Choosing moments to bound the energy of a C₁₂H₁₀ hydrocarbon with two pentagons in the Pariser–Parr–Pople model

The molecule is C₁₂H₁₀, with the SMILES C=C1C=CC=C1C1=CC=CC1=C. Its 12 carbons, numbered in that order, have one π orbital each, and the 13 bonds are 1–2–…–12, 2–6 and 7–11. The Hamiltonian is H = −Σ tᵢⱼhᵢⱼ + U Σ nᵢ↑nᵢ↓ + Σ Vᵢⱼ(nᵢ − 1)(nⱼ − 1), where hᵢⱼ = Σσ (c†ᵢσ cⱼσ + h.c.) hops along a bond. The hopping tᵢⱼ is 2.6 eV on 1–2, 3–4, 5–6, 7–8, 9–10 and 11–12, and 2.2 eV on the other bonds, with U = 8 eV. The geometry is idealized as flat, with bonds of 1.4 Å, regular rings and radial bonds from the rings; 2–6–7–11 is trans. The last sum has each pair of atoms once. At r Å apart, Vᵢⱼ is the screened form U/(2√(1 + 0.6117r²)) rounded to 0.01 eV, which at the shortest distances gives 2.70 eV at 1.40 Å, 1.97 eV at 2.265 Å and 1.82 eV at 2.495 Å.

E₀ is the lowest energy of this finite lattice model with 12 π electrons. Which of 10 families of constraints raise a lower bound on it most cheaply?

Bounds are rounded outwards (lower ones down, upper ones up). Unless stated otherwise, gaps and percentages come from the printed numbers.

The Hückel levels are −5.611, −4.737, −2.543, −2.426, −2.406, −1.081, 0.603, 1.174, 3.526, 4.090, 4.231 and 5.181 eV, so 12 free electrons close a shell below a gap of 1.684 eV, at a total of −37.61 eV. With the interaction, the best determinant found, which breaks spin symmetry with |n↑ − n↓| up to 0.40, gives E₀ ≤ −21.222 eV, and a Lanczos vector of spin 0 over 853,776 determinants gives E₀ ≤ −24.029 eV. Their difference, 2.807 eV, serves as the correlation energy.

A ground state makes the matrix ⟨A†B⟩ positive semidefinite for A, B in any list of operators, and has ⟨A†(Σnᵢ − 12)⟩ = 0, so the least ⟨H⟩ under these conditions is a lower bound. The first list has 1, cᵢσ, nᵢ, nᵢ↑nᵢ↓, cᵢ↑cᵢ↓, the spins Sᵢ and their adjoints. Averaging over spin rotations and the symmetry (1↔12, 2↔11, 3↔10, 4↔9, 5↔8, 6↔7) leaves 258 unknown moments, and the bound is −37.169 eV. No state has the optimal moments found. They make atom 2 empty, single and double with probabilities p₀ = 0.000, p₁ = 1.000 and p₂ = 0.000, for which Cauchy–Schwarz limits √(⟨h₁₂⟩² + ⟨h₂₃⟩² + ⟨h₂₆⟩²) to √(8p₁)(√p₀ + √p₂) = 0.00, yet they have √(1.744² + 0.751² + 0.593²) = 1.99.

At atom 2 the equations of motion are
  [c₂↑, H] = −2.6c₁↑ − 2.2c₃↑ − 2.2c₆↑ + 8n₂↓c₂↑ + φc₂↑,
  [n₂↓c₂↑, H] = 8n₂↓c₂↑ + φn₂↓c₂↑ − 2.6(n₂↓c₁↑ − S⁻₂c₁↓ + c†₁↓c₂↑c₂↓) − 2.2(n₂↓c₃↑ − S⁻₂c₃↓ + c†₃↓c₂↑c₂↓) − 2.2(n₂↓c₆↑ − S⁻₂c₆↓ + c†₆↓c₂↑c₂↓),
where φ = 2.7(n₁ − 1) + 2.7(n₃ − 1) + 2.7(n₆ − 1) + 1.97(n₄ − 1) + … is the potential of the other atoms.
They suggest some of these 10 candidates, each taken together with adjoints, spin-rotated images and i ↔ j:
- Hubbard operators: nᵢ↓cᵢ↑ on the 12 atoms
- singlet pairs: cᵢ↑cⱼ↓ − cᵢ↓cⱼ↑ on the 13 bonds
- triplet pairs: cᵢ↑cⱼ↑ on the 13 bonds
- spin-dressed electrons: Sᶻᵢcⱼ↑ + S⁻ᵢcⱼ↓ on the 13 bonds
- pair-dressed holes: c†ⱼ↓cᵢ↑cᵢ↓ on the 13 bonds
- spin-3/2 operators: S⁺ᵢcⱼ↓ on the 13 bonds
- distant pair dressings: c†ₖ↓cᵢ↑cᵢ↓ on the 18 pairs i, k two bonds apart
- distant hops: c†ᵢσ cₖσ′ on the 18 pairs i, k two bonds apart
- three-site density matrices: ρ ⪰ 0 on the 18 connected triples
- stationarity conditions: ⟨[H, A†B]⟩ = 0, true of any eigenstate, for A and B of the form cᵢ↑ or nᵢ↓cᵢ↑

Each round tries every candidate left. The table gives the share of the remaining gap that it closes, and in brackets the moments that it adds. Of those that close at least 2% and a third of the round's largest share, the best per added moment is kept. A row ends when its family is kept, and too large means over 3500 moments. Nothing tried in round 6 reaches 2%, so we stop there. Figures for sets whose bounds aren't printed use unrounded values.

candidate | round 1 | round 2 | round 3 | round 4 | round 5 | round 6
Hubbard operators | 80% (102)
singlet pairs | 51% (120) | 0% (107) | 1% (107) | 1% (80) | 1% (80) | 1% (62)
triplet pairs | 0% (42) | 0% (42) | 0% (42) | 0% (33) | 0% (33) | 0% (20)
spin-dressed electrons | 0% (303) | 33% (413)
pair-dressed holes | 48% (287) | 6% (404) | 2% (653) | 11% (554)
spin-3/2 operators | 0% (203) | 0% (189) | 4% (126) | 0% (126) | 0% (126) | <0.1% (126)
distant pair dressings | 2% (471) | 10% (633) | 12% (983) | 6% (929) | 6% (1267) | too large
distant hops | 4% (579) | 1% (561) | 10% (519) | 4% (510) | 4% (510)
three-site density matrices | 66% (659) | 26% (612) | 34% (513)
stationarity conditions | 0% (126) | 0% (126) | 0% (126) | 0% (126) | 0% (126) | 1% (117)

round | added | moments | largest block | seconds for the kept set | E₀ ≥ | gap/correlation energy
1 | Hubbard operators | 360 | 12 | 0.2 | −26.685 | 95%
2 | spin-dressed electrons | 773 | 25 | 1.1 | −25.815 | 64%
3 | three-site density matrices | 1286 | 25 | 3.7 | −25.205 | 42%
4 | pair-dressed holes | 1840 | 38 | 7.0 | −25.080 | 37%
5 | distant hops | 2350 | 38 | 8.3 | −25.040 | 36%

The spin-dressed electrons work together with the Hubbard operators: they raise the bound by under 0.001 eV in round 1, but by 0.870 eV in round 2. Once the Hubbard operators are in, the gain from three-site density matrices falls from 8.618 eV to 0.693 eV. Leaving one family out of the final set multiplies its gap by 1.65 (Hubbard operators), 1.62 (spin-dressed electrons), 1.54 (three-site density matrices), 1.12 (pair-dressed holes) and 1.04 (distant hops).

Here are some uncertified moments of the optima found, beside the symmetry-averaged trial state's. Spin correlations are left out where the energy needn't fix them yet.

moment | round 1 | round 2 | round 5 | trial state
⟨n₁⟩ | 0.973 | 0.938 | 0.940 | 0.936
⟨n₂⟩ | 1.003 | 0.977 | 0.982 | 0.981
⟨n₃⟩ | 1.009 | 1.029 | 1.029 | 1.031
⟨n₄⟩ | 1.004 | 1.010 | 1.007 | 1.009
⟨n₅⟩ | 1.006 | 1.022 | 1.022 | 1.018
⟨n₁↑n₁↓⟩ | 0.094 | 0.103 | 0.112 | 0.111
⟨n₂↑n₂↓⟩ | 0.165 | 0.165 | 0.167 | 0.161
⟨n₃↑n₃↓⟩ | 0.135 | 0.166 | 0.168 | 0.174
⟨n₄↑n₄↓⟩ | 0.147 | 0.166 | 0.162 | 0.165
⟨n₅↑n₅↓⟩ | 0.135 | 0.167 | 0.167 | 0.169
⟨h₁₂⟩ | 1.460 | 1.547 | 1.560 | 1.614
⟨h₂₃⟩ | 0.830 | 0.760 | 0.742 | 0.632
⟨h₂₆⟩ | 0.737 | 0.663 | 0.647 | 0.587
⟨h₃₄⟩ | 1.403 | 1.487 | 1.489 | 1.589
⟨h₄₅⟩ | 0.984 | 0.890 | 0.857 | 0.722
⟨S₁·S₂⟩ | – | −0.406 | −0.401 | −0.436
⟨S₂·S₃⟩ | – | −0.130 | −0.090 | −0.063
⟨S₂·S₆⟩ | – | −0.080 | −0.056 | −0.049
⟨S₃·S₄⟩ | – | −0.382 | −0.377 | −0.419

The mean occupations per one-electron orbital, each rounded on its own, are:

level | round 1 | round 2 | round 5 | trial state
−5.611 | 1.977 | 1.971 | 1.962 | 1.950
−4.737 | 1.966 | 1.963 | 1.953 | 1.940
−2.543 | 1.879 | 1.911 | 1.906 | 1.904
−2.426 | 1.872 | 1.880 | 1.883 | 1.865
−2.406 | 1.868 | 1.887 | 1.885 | 1.855
−1.081 | 1.513 | 1.723 | 1.758 | 1.844
0.603 | 0.496 | 0.309 | 0.262 | 0.213
1.174 | 0.292 | 0.158 | 0.161 | 0.158
3.526 | 0.045 | 0.056 | 0.063 | 0.081
4.090 | 0.035 | 0.056 | 0.065 | 0.070
4.231 | 0.034 | 0.050 | 0.060 | 0.068
5.181 | 0.022 | 0.036 | 0.042 | 0.054

With the multipliers checked in interval arithmetic, the families kept give −25.040 ≤ E₀ ≤ −24.029 eV.